Frustrating spins 1 on a tetrahedron with a dangling site on each vertex

All 8 sites have spin s = 1. H = Σ J Sᵢ·Sⱼ over 10 bonds:
J = 2 on 1–2, 1–4, 2–3, 3–4
J = 1 on 1–5, 2–6, 3–7, 4–8
J = x on 1–3, 2–4
As x rises from 0, bound the first point x* at which the ground state's total spin changes.

Bounds are rounded outwards (lower ones down, upper ones up), and the intercepts and slopes of the states' lines are rounded up.

Write H = A + xB. For x ≤ 0, Lieb–Mattis applies to the sublattices {1,3,6,8} and {2,4,5,7}, of spins 4×1 = 4 and 4×1 = 4, so S = 0. Let E be the lowest energy with S = 0, and F that of the other 8 sectors. Certified diagonalization (<0.1 s) gives, at x = 0:
S | multiplets | energy ≥ | slope ⟨B⟩ ≤
0 | 91 | −15.579 | 1.885
1 | 232 | −15.369 | 1.894
2 | 280 | −14.921 | 1.911
3 | 238 | −14.145 | 1.942
The 5 sectors left out have energy ≥ −12.825.

Split B into solvable pieces:
  S₁·S₃ ≥ −1×(1 + 1) = −2; likewise S₂·S₄
So B ≥ −2×2 = −4. By Weyl, F ≥ −15.369 − 4x while E's state at x = 0 gives E ≤ −15.578 + 1.885x, so x* ≥ 0.209/5.885 ≥ 0.0355.

E and F are concave, so they lie above their chords and below their states' lines ⟨A⟩ + x⟨B⟩. The spin holds while one of E's lines is under F's chords, and has changed once one of F's lines is under E's chords.
x = 2: E ≥ −12.613 with line −10.569 − 1.021x, and F ≥ −12.03 (S = 1) with line −7.966 − 2.031x.
  −15.578 + 1.885x minus F's chord is −0.209 at 0 and 0.222 at 2, so x* ≥ 2×0.209/0.431 ≥ 0.96.
x = 1: E ≥ −13.753 with line −15.486 + 1.734x, and F ≥ −13.527 (S = 1) with line −15.289 + 1.764x.
  [0, 1] is safe: at worst, where two of E's lines meet at 0.092/0.151, −14.429 < −14.247.
  [1, 2] is safe: at worst, where two of E's lines meet at 4.917/2.755, −12.391 < −12.353.

So S = 0 for every x up to 2, and x* is larger, if it exists. Classical spins start to cant near 2.00. Further diagonalization finds a ground state with S = 0 at x = 3, 5 and 10.